Bounding an observable with 2-RDM conditions: 10 electrons in 7 orbitals of hydrogen thioperoxide with its S–H4 bond stretched to 3.20 Å

Hydrogen thioperoxide (H₂OS, SMILES OS), with its S–H4 bond stretched from 1.35 to 3.20 Å. Bond lengths in Å: O–S 1.66. We keep 10 electrons in 7 atom-centred combinations of RHF/6-31G* orbitals, and freeze the other 16. They are 1 = sp(O→S), 2 = sp(S→O), 3 = p(S→H4), 4 = s(H4), 5 = s(S), 6 = p(O), 7 = p(S).

H = Σ h_pq E_pq + ½ Σ (pq|rs)(E_pq E_rs − δ_qr E_ps), where E_pq = a_p†a_q + b_p†b_q, and a and b annihilate up and down electrons. Our bounds are for this finite model, defined by these rounded integrals, with h_pq = h_qp, (pq|rs) = (qp|rs) = (rs|pq) and all others zero. Repulsion integrals under 3 were replaced by their mean field. All energies are in millihartree.
h11 = −4569, h22 = −3957, h33 = −3572, h44 = −1930, h55 = −4044, h66 = −3971, h77 = −3607, h12 = −447, h13 = −9, h14 = 2, h15 = −57, h16 = −5, h17 = 1, h23 = −25, h25 = −351, h26 = −3, h34 = 41, h35 = −59, h36 = −95, h37 = 1, h45 = −7, h46 = −5, h47 = −3, h56 = 7, h57 = −3, h67 = 12
(11|11) = 968, (11|22) = 442, (11|33) = 317, (11|44) = 147, (11|55) = 303, (11|66) = 747, (11|77) = 320, (22|22) = 556, (22|33) = 441, (22|44) = 164, (22|55) = 474, (22|66) = 358, (22|77) = 450, (33|33) = 466, (33|44) = 186, (33|55) = 467, (33|66) = 280, (33|77) = 420, (44|44) = 620, (44|55) = 166, (44|66) = 144, (44|77) = 164, (55|55) = 552, (55|66) = 261, (55|77) = 481, (66|66) = 772, (66|77) = 277, (77|77) = 483
(12|12) = 20, (15|15) = 5, (16|16) = 65, (23|23) = 34, (25|25) = 74, (26|26) = 6, (27|27) = 35, (34|34) = 3, (35|35) = 97, (36|36) = 3, (37|37) = 27, (57|57) = 104
(11|12) = 20, (11|15) = −34, (11|23) = 5, (11|25) = 75, (11|34) = −7, (11|36) = 4, (11|46) = 3, (22|12) = 37, (22|15) = 6, (22|23) = 3, (22|25) = 54, (22|34) = −12, (22|36) = 10, (33|12) = 11, (33|15) = 3, (33|23) = 5, (33|25) = 17, (33|34) = −9, (33|35) = 15, (44|16) = 5, (44|23) = 5, (44|26) = 5, (44|34) = −11, (44|35) = 28, (44|45) = −4, (44|46) = 8, (44|57) = 3, (55|15) = 12, (55|23) = −5, (55|25) = −28, (55|34) = −11, (55|35) = −10, (55|36) = −4, (66|12) = 3, (66|15) = −28, (66|23) = 4, (66|25) = 57, (66|34) = −5, (66|36) = −3, (66|46) = 3, (77|12) = 12, (77|15) = 3, (77|25) = 18, (77|34) = −9, (77|35) = 3
(12|25) = 22, (12|36) = 6, (15|25) = −10, (16|23) = 11, (16|26) = 5, (16|35) = 9, (16|56) = −3, (23|24) = −3, (23|26) = 9, (23|35) = 22, (23|56) = 3, (24|35) = −3, (25|34) = −3, (25|35) = −4, (25|36) = 9, (26|35) = 12, (27|57) = 22, (34|35) = 4, (35|45) = −4, (35|56) = −4, (37|57) = 5

We want two-sided bounds on A = E36², twice the amplitude for moving a pair from p(O) to p(S→H4), in the lowest singlet. Which conditions matter for it? The variational 2-RDM (two-electron reduced density matrix) lower bound, or bootstrap, is a semidefinite program. Its unknowns are the one- and two-body moments (expectation values), and it minimizes ⟨H⟩ under conditions that the true state meets. The moments that it finds, the minimizer, need not be those of any state. They can be taken real, and averaged over spin rotations. We start with the sum rules ⟨N⟩ = 10, ⟨E_pq N⟩ = 10⟨E_pq⟩ and ⟨S²⟩ = 0, and with ⟨O†O⟩ ≥ 0 for every O that removes two electrons (the P condition), adds two (Q) or moves one (G). To bound A, we minimize ⟨A⟩ or ⟨−A⟩ instead, with the ceiling ⟨H⟩ ≤ −22324.40, which is just above the energy of the trial state. At each step we try further conditions, going on to larger ones, up to a limit, if none gains much. We shortlist them by their results, and from that list keep the cheapest that narrows the range at least nine tenths as much as the best. Tables also give the gain in the energy bound.

For orbital 1, say, α1 = a1†a1, β1 = b1†b1, α1′ = 1 − α1, n1 = E11, m1 = 2 − n1, q1 = n1 − 1, S1 is its spin, and z1 and s1 project on zero and single occupation. A configuration lists the number of electrons in each orbital. We compare with a trial state, here the lowest singlet eigenvector, at −22324.403. Its main configurations, with their weights rounded down, are 1111222 44.0%, 2011222 30.7%, 2021212 8.9%, 0211222 6.5%, 1121212 5.1%, 1102222 0.78%. Numbers are computed in floating point unless they are called proved. Proved bounds are rounded outwards. Unproved energies and gains can be off by 1 in their last digit, as we round them so that they add up. Working uses the printed numbers, an expectation value given without working uses the unrounded moments, and a 0 may be a small number rounded.

The trial state has ⟨A⟩ = 0.0026. Adding λA to H, made Hermitian, would change its energy by λ⟨A⟩ − ½χλ² to second order, with χ = 0.024 per hartree. So actual states with a small extra energy g can shift ⟨A⟩ by about √(2χg). P, Q and G bound the energy by −22326.649, which is g = 2.249 below the ceiling, and that suggests a range of ±0.0104. Diagonalizing H + λA for all λ shows that actual singlet states within that g shift it by −0.0109 and +0.0127 at most.

Step 1. The range is −0.0140 to 0.0198, a width of 0.0338. We always look at the end that is further from the trial state's value. Here that is the upper end, the minimizer of ⟨−A⟩. We show a few of the moments, rounded, in units of 10⁻⁴. We mostly pick ones that differ a lot from the trial state's, or that A or a test below depends on.
moment | meaning | trial state | minimizer
s3 | p(S→H4) singly occupied | 8227 | 8080
z7 | p(S) empty | 6 | 13
S2·S3 | spin correlation of sp(S→O) and p(S→H4) | 76 | 210
S2·S4 | spin correlation of sp(S→O) and s(H4) | −62 | −175
E43 | an electron from p(S→H4) to s(H4) | 3146 | 3575
E36² | a pair from p(O) to p(S→H4) | 26 | 198
E46m6 | an electron from p(O) to s(H4), times holes in p(O) | −66 | −304
Against the trial state, the minimizer changes the terms of H that move no electrons by +5.15. Among the others, it saves most on moving an electron from p(S→H4) to s(H4) (−2.86), then an electron from p(O) to p(S→H4) (−1.08), then a pair from s(S) to sp(S→O) (−0.86).

In the first two steps we search separately for broken equations ⟨[H, E_pq]⟩ = 0, and may reserve a numbered test for one of them, even if other kinds of test promise more. To find the other numbered tests, we scan thousands of simple inequalities at the minimizer, and pick a few that it breaks, favouring short ones with a large estimated gain.

(1) An eigenstate's energy doesn't change to first order when p(O) is rotated into s(H4), so ⟨[H, E46]⟩ = 0. We write out the commutator's largest terms, with the moments as plain numbers, and add the others last.
⟨[H, E46]⟩ = ⟨476 E46n4 − 600 E46q1 + 88 E43 + 628 E46m6 + 109 E46 − 194 E46q2 − 30 E36 + …⟩ = 476(−0.1021) − 600(−0.0792) + 88(0.3575) + 628(−0.0304) + 109(−0.1558) − 194(0.0765) − 30(0.3513) + 13.99 ≈ −17.08, which is impossible.

(2) The spin of s(H4) can couple to p(S) only while that holds one electron, and S4·S7 is −¾ in a singlet and ¼ in a triplet. So S4·S7 ≥ −¾ s7.
⟨¾ s7 + S4·S7⟩ = ¾(34) + (−30) = −4.5, which is impossible. The trial state gives 0.1.

(3) X = α3 + α4 + β6′ − β3 − α6′ takes integer values, so X(X − 1) ≥ 0.
⟨½X(X − 1)⟩ = ⟨β3 + α6′ − α3β3 + α3α4 − β3α4 − α3α6′ + β3α6′ + α3β6′ − β3β6′ − α4α6′ + α4β6′ − α6′β6′⟩ = 5712 + 802 − 1672 + 834 − 4841 − 802 + 759 + 759 − 802 − 795 + 79 − 45 = −12, which is impossible. The trial state gives 6.4.

Erdahl's T2 condition is ⟨O†O + OO†⟩ ≥ 0 for any sum O of products of a creator followed by two annihilators. The three-body terms cancel. T2′ extends T2 by letting each of its two squares add its own single annihilators, on any of the same orbitals, to O. Braces limit O to some orbitals. Three sets in braces give the orbitals for each of O's three factors. Doublet or quartet limits O to that spin. We can ask that a few orbitals have a positive reduced density matrix, with only the electron numbers and spins that the other orbitals can complete. Its higher moments are new unknowns, shared with any other condition on those orbitals. A triangle inequality says that the probabilities of an occupation pattern on three spin orbitals and of its opposite have a nonnegative sum. The Brillouin conditions are ⟨[H, E_pq]⟩ = 0, which holds in any eigenstate.
A condition's cost is its number of Lagrange multipliers: one for an equation or inequality, and r(r + 1)/2 for each spin block with r rows, which makes 3724 for P, Q and G.
To search for good orbitals for a type of condition, we estimate the gains of many choices for the end that we look at, solve with up to three of the most promising, and list the best for that end. Other candidates may just take the orbitals of a numbered test. In all we solve with 17 conditions, and list 10.
condition | cost | energy gain | least ⟨A⟩ | greatest ⟨A⟩ | width
(1) alone | 1 | 0.000 | −0.0124 | 0.0180 | 0.0304
(3) alone | 1 | 0.000 | −0.0130 | 0.0193 | 0.0323
(2) alone | 1 | 0.019 | −0.0139 | 0.0197 | 0.0336
density matrix of {4,7} | 15 | 0.019 | −0.0139 | 0.0197 | 0.0336
Brillouin conditions | 21 | 0.000 | −0.0118 | 0.0176 | 0.0294
T2 on {1,2}†{3}{1,2,5} | 99 | 0.056 | −0.0133 | 0.0191 | 0.0324
quartet T2 on {1,2,4,5} | 300 | 0.175 | −0.0117 | 0.0183 | 0.0300
T2′ on {1,2,5}†{3}{1,2,3,5} | 480 | 0.164 | −0.0127 | 0.0187 | 0.0314
density matrix of {1,2,3,5} | 507 | 0.870 | −0.0097 | 0.0149 | 0.0246
all triangle inequalities | 728 | 0.019 | −0.0139 | 0.0197 | 0.0336
The Brillouin conditions close 0% of the energy gap, and 13% of the range. We keep the density matrix of {1,2,3,5}.

Step 2. We look at the upper end, the minimizer of ⟨−A⟩.
moment | meaning | trial state | minimizer
q4 | excess electrons in s(H4) | 94 | 200
s4 | s(H4) singly occupied | 9681 | 9581
E43 | an electron from p(S→H4) to s(H4) | 3146 | 3461
E36² | a pair from p(O) to p(S→H4) | 26 | 149
E43n4 | an electron from p(S→H4) to s(H4), times electrons in s(H4) | 1792 | 2134

(4) An eigenstate's energy doesn't change to first order when s(H4) is rotated into p(S→H4), so ⟨[H, E34]⟩ = 0.
⟨[H, E34]⟩ = ⟨338 E43 − 428 E43n4 − 274 E43m3 + 277 E43q2 + 170 E43q1 − 88 E46 + 11 s4 + …⟩ = 338(0.3461) − 428(0.2134) − 274(0.1807) + 277(−0.1039) + 170(0.105) − 88(−0.1515) + 11(0.9581) + (−0.25) ≈ −11.17, which is impossible.

T1 is like T2, but for products of three annihilators.
We solve with 27 conditions, and list 10. From a long list like this one we also drop some at random, but never the best of all for that end.
condition | cost | energy gain | least ⟨A⟩ | greatest ⟨A⟩ | width
(4) alone | 1 | 0.001 | −0.0094 | 0.0143 | 0.0237
Brillouin conditions | 21 | 0.014 | −0.0077 | 0.0132 | 0.0209
T1 on {3,4,5,6} | 220 | 0.002 | −0.0094 | 0.0149 | 0.0243
T1 on {1,4}{1,2,4}{1,3,4,5,6} | 520 | 0.037 | −0.0096 | 0.0148 | 0.0244
T2′ on {3,4,6}†{1,2}{3,6} | 673 | 0.004 | −0.0094 | 0.0146 | 0.0240
T2 on {1,2,5}†{4,6}{3,4,5} | 681 | 0.136 | −0.0089 | 0.0143 | 0.0232
density matrices of {1,2,4,5} and {3,4,5,6} | 1014 | 0.346 | −0.0070 | 0.0125 | 0.0195
quartet T2 on {3,4,5,6,7}†{1,3,4,6}{2,3,4,6} | 1275 | 0.068 | −0.0088 | 0.0139 | 0.0227
T1 on {1,2,3,5,6,7} | 2695 | 0.097 | −0.0090 | 0.0138 | 0.0228
T2 on {1,2,3,4}†{1,4}{2,3,4,5,6} | 3592 | 0.152 | −0.0089 | 0.0142 | 0.0231
The Brillouin conditions close 1% of the energy gap, but 15% of the range. We keep the density matrices of {1,2,4,5} and {3,4,5,6}.

Step 3. We look at the upper end, the minimizer of ⟨−A⟩. The unit is now 10⁻⁵.
moment | meaning | trial state | minimizer
q4 | excess electrons in s(H4) | 940 | 1851
s4 | s(H4) singly occupied | 96808 | 95953
S4·S7 | spin correlation of s(H4) and p(S) | −245 | −399
E43 | an electron from p(S→H4) to s(H4) | 31459 | 34178
E36² | a pair from p(O) to p(S→H4) | 257 | 1251

(5) W = 3 S4·S7 + S1·S7 vanishes unless p(S) has an unpaired electron. If only orbital 4 has one too, W ≥ −9/4, and if only 1 has, W ≥ −¾. If both have, W is 1 in the quartet and −1 ± ½√7 in the doublets. So, rounding down, W ≥ −(19/8) s7.
⟨(19/8) s7 + 3 S4·S7 + S1·S7⟩ = (19/8)(422) + 3(−399) + (−13) ≈ −208, which is impossible. The trial state gives 39.

(6) X = β3 + β4 + α7′ − β7′ − 1 takes integer values, so X(X − 1) ≥ 0.
⟨½X(X − 1)⟩ = ⟨1 − β3 − β4 − α7′ + 2 β7′ + β3β4 + β3α7′ − β3β7′ + β4α7′ − β4β7′ − α7′β7′⟩ = 100000 − 57415 − 50925 − 357 + 2(357) + 8368 + 347 − 344 + 89 − 355 − 146 = −24, which is impossible. The trial state gives 24.2.

We solve with 22 conditions, and list 10.
condition | cost | energy gain | least ⟨A⟩ | greatest ⟨A⟩ | width
(5) alone | 1 | 0.042 | −0.0067 | 0.0122 | 0.0189
Brillouin conditions | 21 | 0.015 | −0.0052 | 0.0109 | 0.0161
density matrix of {3,4,7} | 91 | 0.066 | −0.0066 | 0.0121 | 0.0187
(6) for every choice of orbitals | 105 | 0.016 | −0.0069 | 0.0124 | 0.0193
quartet T1 on {1,2,3,4,5,6} | 210 | 0.000 | −0.0070 | 0.0125 | 0.0195
density matrix of {1,4,6,7} | 507 | 0.128 | −0.0061 | 0.0116 | 0.0177
T1 on {3,4}{1,2,3,4}{1,2,4,5,6,7} | 1675 | 0.041 | −0.0070 | 0.0123 | 0.0193
all of T1 | 6958 | 0.254 | −0.0052 | 0.0106 | 0.0158
T2 on {3,6,7}†{3,4,5,6}{1,2,4,5,7} | 7212 | 0.114 | −0.0062 | 0.0112 | 0.0174
T2′ on {1,2,3,5,6} | 10455 | 0.260 | −0.0044 | 0.0100 | 0.0144
We keep T2′ on {1,2,3,5,6}.

Step 4. We look at the upper end, the minimizer of ⟨−A⟩. The unit is now 10⁻⁴.
moment | meaning | trial state | minimizer
q4 | excess electrons in s(H4) | 94 | 171
s4 | s(H4) singly occupied | 9681 | 9609
E36 | an electron from p(O) to p(S→H4) | 3455 | 3494
E43 | an electron from p(S→H4) to s(H4) | 3146 | 3367
E36² | a pair from p(O) to p(S→H4) | 26 | 100

The stability condition is ⟨[O†, [H, O]]⟩ ≥ 0 for every combination O of the E_pq, which keeps N and S and so can't lower the energy.
We solve with 24 conditions, and list 10.
condition | cost | energy gain | least ⟨A⟩ | greatest ⟨A⟩ | width
Brillouin conditions | 21 | 0.020 | −0.0028 | 0.0088 | 0.0116
T2′ on {3,6,7}†{4,6}{4,7} | 480 | 0.052 | −0.0041 | 0.0097 | 0.0138
density matrix of {3,4,6,7} | 507 | 0.099 | −0.0038 | 0.0095 | 0.0133
T1 on {3,4}{1,2,3,4}{1,2,4,6} | 510 | 0.002 | −0.0044 | 0.0100 | 0.0144
T1 on {1,2,5,6,7} | 875 | 0.010 | −0.0044 | 0.0100 | 0.0144
stability condition | 1225 | 0.000 | −0.0044 | 0.0100 | 0.0144
T1 on {1,2,3,5,6,7} | 2695 | 0.054 | −0.0042 | 0.0097 | 0.0139
T1 on {1,2,3,4}{1,2,4,6}{2,3,4,5,6,7} | 4206 | 0.035 | −0.0043 | 0.0099 | 0.0142
all of T1 | 6958 | 0.212 | −0.0035 | 0.0088 | 0.0123
T2′ on {3,4,6,7}†{2,6,7}{2,3,4,5,6,7} | 8436 | 0.147 | −0.0036 | 0.0092 | 0.0128
We keep the Brillouin conditions.

Step 5. We look at the upper end, the minimizer of ⟨−A⟩. The unit is now 10⁻⁵.
moment | meaning | trial state | minimizer
s3 | p(S→H4) singly occupied | 82273 | 81646
s4 | s(H4) singly occupied | 96808 | 96171
z7 | p(S) empty | 64 | 143
E43 | an electron from p(S→H4) to s(H4) | 31459 | 34425
E36² | a pair from p(O) to p(S→H4) | 257 | 877

(7) X = α4 + β7′ − α6′ − α7′ takes integer values, so X(X − 1) ≥ 0.
⟨½X(X − 1)⟩ = ⟨α6′ + α7′ − α4α6′ − α4α7′ + α4β7′ + α6′α7′ − α6′β7′ − α7′β7′⟩ = 7658 + 303 − 7640 − 295 + 84 + 59 − 33 − 143 = −7, which is impossible. The trial state gives 17.2.

We solve with 22 conditions, and list 10.
condition | cost | energy gain | least ⟨A⟩ | greatest ⟨A⟩ | width
(7) alone | 1 | 0.002 | −0.0028 | 0.0088 | 0.0116
density matrix of {4,6,7} | 91 | 0.064 | −0.0025 | 0.0084 | 0.0109
T2 on {3,7}†{7}{1,4,5,6} | 172 | 0.052 | −0.0026 | 0.0085 | 0.0111
T1 on {1,2,3,4} | 220 | 0.000 | −0.0028 | 0.0088 | 0.0116
density matrices of {1,4,7}, {2,4,7}, {4,5,7} and {4,6,7} | 364 | 0.092 | −0.0023 | 0.0083 | 0.0106
stability condition | 1225 | 0.000 | −0.0028 | 0.0088 | 0.0116
T1 on {1,2,3,5,6,7} | 2695 | 0.064 | −0.0027 | 0.0085 | 0.0112
T2′ on {1,2,3,6,7}†{4}{1,2,3,4,5,6,7} | 3625 | 0.140 | −0.0023 | 0.0080 | 0.0103
all of T1 | 6958 | 0.206 | −0.0022 | 0.0078 | 0.0100
T2 on {1,3,5,7}†{1,2,3,4,6}{1,2,4,5,7} | 16456 | 0.098 | −0.0024 | 0.0082 | 0.0106
We keep all of T1.

Step 6. We look at the upper end, the minimizer of ⟨−A⟩. The unit is now 10⁻⁴.
moment | meaning | trial state | minimizer
s3 | p(S→H4) singly occupied | 8227 | 8181
s4 | s(H4) singly occupied | 9681 | 9631
E43 | an electron from p(S→H4) to s(H4) | 3146 | 3380
E27² | a pair from p(S) to sp(S→O) | −317 | −396
E36² | a pair from p(O) to p(S→H4) | 26 | 78

We solve with 7 conditions, and list 5.
condition | cost | energy gain | least ⟨A⟩ | greatest ⟨A⟩ | width
density matrix of {3,4,6,7} | 507 | 0.070 | −0.0018 | 0.0074 | 0.0092
T2 on {5,6,7}†{3,7}{4,6,7} | 681 | 0.035 | −0.0021 | 0.0076 | 0.0097
quartet T2 on {3,4,6,7}†{2,3,4,6}{1,3,4,5,6,7} | 2628 | 0.068 | −0.0018 | 0.0073 | 0.0091
quartet T2 on {3,4,5,6,7}†{1,3,4,5,6,7}{2,3,4,5,6,7} | 5565 | 0.086 | −0.0016 | 0.0071 | 0.0087
T2 on {3,6,7}†{3,4,6,7}{1,2,3,5,6,7} | 8388 | 0.062 | −0.0019 | 0.0074 | 0.0093
We keep quartet T2 on {3,4,5,6,7}†{1,3,4,5,6,7}{2,3,4,5,6,7}.

For comparison, we add whole conditions to P, Q and G in place of ours.
condition | cost | energy gap | width | width with the Brillouin conditions too
all of T1 | 6958 | 1.758 | 0.0264 | 0.0221
all of T2′ | 74781 | 0.055 | 0.0035 | 0.0027

For the conditions that we kept, the Lagrange multipliers write A and −A as constants plus terms with nonnegative expectation values (sum-of-squares certificates, too long to print). Rounding them and the trial state, checking in exact arithmetic and rounding the result outwards proves −0.0017 ≤ ⟨A⟩ ≤ 0.0072.